Order of two Bloch levels at Γ in a base-centred orthorhombic lattice with space group Amm2

A particle in the infinite continuum has H = −∇² + V, with

V = 0.4 C₁ − 0.3 C₂ + 0.4 C₃
C₁ = cos x
C₂ = cos y cos z
C₃ = cos x cos y sin z

The coordinates are the phases bᵢ·r of the conventional cell's reciprocal basis, so ∇² = ∂x² + 1.5∂y² + 2∂z², with energies in units of ħ²b₁²/2m. Reciprocal vectors G = (h, j, l) have integer entries with j + l even, and |G|² = h² + 1.5j² + 2l².

At Bloch vector k = (0, 0, 0), sector A is even under (x, y, z) → (x, −y, z), and odd under (−x, −y, z). Sector B is even under (−x, y, z) and (−x, −y, z). Bound their lowest levels, E_A and E_B, and Δ = E_B − E_A.

Bounds and percentage ranges are rounded outwards (lower limits down, upper ones up). Percentages and bounds on Δ come from the printed numbers.

Term by term V ≥ −(0.4×1 + 0.3×1 + 0.4×1) = −1.1, and subdividing the cell proves V ≥ v = −0.901.

Sector A has symmetrized waves of kinetic energy 1, 4, 4.5, …, of which eight are needed.

function | kinetic energy t | mean square
f₁ = sin x | 1 | 1/2
f₂ = sin 2x | 4 | 1/2
f₃ = sin x cos y sin z | 4.5 | 1/8
f₄ = sin x cos y cos z | 4.5 | 1/8
f₅ = sin 2x cos y sin z | 7.5 | 1/8
f₆ = sin 2x cos y cos z | 7.5 | 1/8
f₇ = sin 3x | 9 | 1/2
f₈ = sin 3x cos y sin z | 12.5 | 1/8

C₁f₁ = (1/2) f₂
C₂f₁ = f₄
C₃f₁ = (1/2) f₅
Vf₁ = 0.2 f₂ − 0.3 f₄ + 0.2 f₅
C₁f₂ = (1/2) f₁ + (1/2) f₇
C₂f₂ = f₆
C₃f₂ = (1/2) f₃ + (1/2) f₈
Vf₂ = 0.2 f₁ + 0.2 f₃ − 0.3 f₆ + 0.2 f₇ + 0.2 f₈

So f₁ has energy θ = 1, and squared couplings (after normalization) w₂ = 0.2² = 0.04, w₄ = 0.3²/4 = 0.0225 and w₅ = 0.2²/4 = 0.01. Orthogonal to f₁ and f₂, H ≥ t + v ≥ 4.5 − 0.901 = 3.599. So E = 0.9763 is a lower bound if the Schur complement of H − E on f₁ and f₂ is nonnegative. Each other function lowers that by at most the product of its couplings over t + v − E, which leaves 1/2 × [[a, b], [b, c]], with
a = 0.0237 − 0.0225/2.6227 − 0.01/5.6227 ≥ 0.01334
c = 3.0237 − 0.01/2.6227 − 0.0225/5.6227 − 0.04/7.1227 − 0.01/10.6227 ≥ 3.00932
b = 0.2
As a > 0 and ac ≥ b², E_A ≥ 0.9763. From above, f₁ + u f₂ has energy (1 + 0.4 u + 4 u²)/(1 + u²), and u = −0.066 gives E_A ≤ 0.9868.

Sector B starts at t = 0, 1, 3.5, …, of which eight are needed.

function | t | mean square
g₁ = 1 | 0 | 1
g₂ = cos x | 1 | 1/2
g₃ = cos y cos z | 3.5 | 1/4
g₄ = cos y sin z | 3.5 | 1/4
g₅ = cos 2x | 4 | 1/2
g₆ = cos x cos y cos z | 4.5 | 1/8
g₇ = cos x cos y sin z | 4.5 | 1/8
g₈ = cos 2x cos y sin z | 7.5 | 1/8

C₁g₁ = g₂
C₂g₁ = g₃
C₃g₁ = g₇
Vg₁ = 0.4 g₂ − 0.3 g₃ + 0.4 g₇
C₁g₂ = (1/2) g₁ + (1/2) g₅
C₂g₂ = g₆
C₃g₂ = (1/2) g₄ + (1/2) g₈
Vg₂ = 0.2 g₁ + 0.2 g₄ + 0.2 g₅ − 0.3 g₆ + 0.2 g₈

Here θ = 0, and w₂ = 0.4²/2 = 0.08, w₃ = 0.3²/4 = 0.0225 and w₇ = 0.4²/8 = 0.02. Keeping g₁ and g₂, with E = −0.09 below 3.5 − 0.901:
a = 0.09 − 0.0225/2.689 − 0.02/3.689 ≥ 0.0762
c = 0.545 − 0.01/2.689 − 0.02/3.189 − 0.01125/3.689 − 0.005/6.689 ≥ 0.5312
b = 0.2
As a > 0 and ac ≥ b², E_B ≥ −0.09. From above, g₁ + u g₂ has energy (0.4 u + 0.5 u²)/(1 + 0.5 u²), and u = −0.37 gives E_B ≤ −0.074.

So far −1.0768 ≤ Δ ≤ −1.0503, which already puts B lower. Now let P project on a sector's n functions of least kinetic energy, listed above or not. Ritz's upper bound ignores the rest. Schur's lower bound keeps the couplings to them, but lowers V to −0.901 among them. Aronszajn's lowers W = V + 0.901 ≥ 0 to WP(PWP)⁻¹PW, and also bounds the second level, which Temple's inequality needs.

sector | n | Ritz (upper) | Schur | Aronszajn | Temple | (upper − best lower)/splitting | time
A | 1 | 1.000 | 0.970 | 0.971 | 0.966 | 2.7% | 2 ms
A | 4 | 0.9804 | 0.9784 | 0.9784 | 0.9767 | 0.19% | 2 ms
A | 10 | 0.978725 | 0.978711 | 0.978711 | 0.978678 | 0.0013% | 2 ms
B | 1 | 0.00 | −0.25 | −0.21 | −0.33 | 20% | 5 ms
B | 4 | −0.0806 | −0.0877 | −0.0874 | −0.1033 | 0.64% | 4 ms
B | 9 | −0.08622 | −0.08640 | −0.08640 | −0.08725 | 0.017% | 4 ms
B | 21 | −0.0863734 | −0.0863759 | −0.0863759 | −0.0864045 | 0.00023% | 5 ms

Hence −1.0651009 ≤ Δ ≤ −1.0650844, and B is lower. Among all the levels at this k (uncertified), E_A is band 2 and E_B is band 1.

First-order perturbation theory gives Δ = −1. Second order gives 1 − 0.04/3 − 0.0225/3.5 − 0.01/6.5 ≈ 0.978700 for A, which is provably too low, by 0.0010% to 0.0024% of |Δ|. For B it gives 0 − 0.08/1 − 0.0225/3.5 − 0.02/4.5 ≈ −0.090873, which is provably too low, by about 0.42% of |Δ|.

Against E_B ≈ −0.0863758 (from a more precise calculation), at n = 9 the Ritz value, −0.0862270, is 0.0001488 too high and the Schur bound, −0.0863944, is 0.0000186 too low. The omitted part of the state has mean kinetic energy 7.7 and mean potential −0.06 (uncertified), where the bound assumes −0.901. Giving every omitted function the least of their kinetic energies, 7.5, makes the Schur bound −0.0863996, which multiplies its error by 1.3. Using the floor −1.1 instead makes the Schur bound −0.0863995, which multiplies its error by 1.3.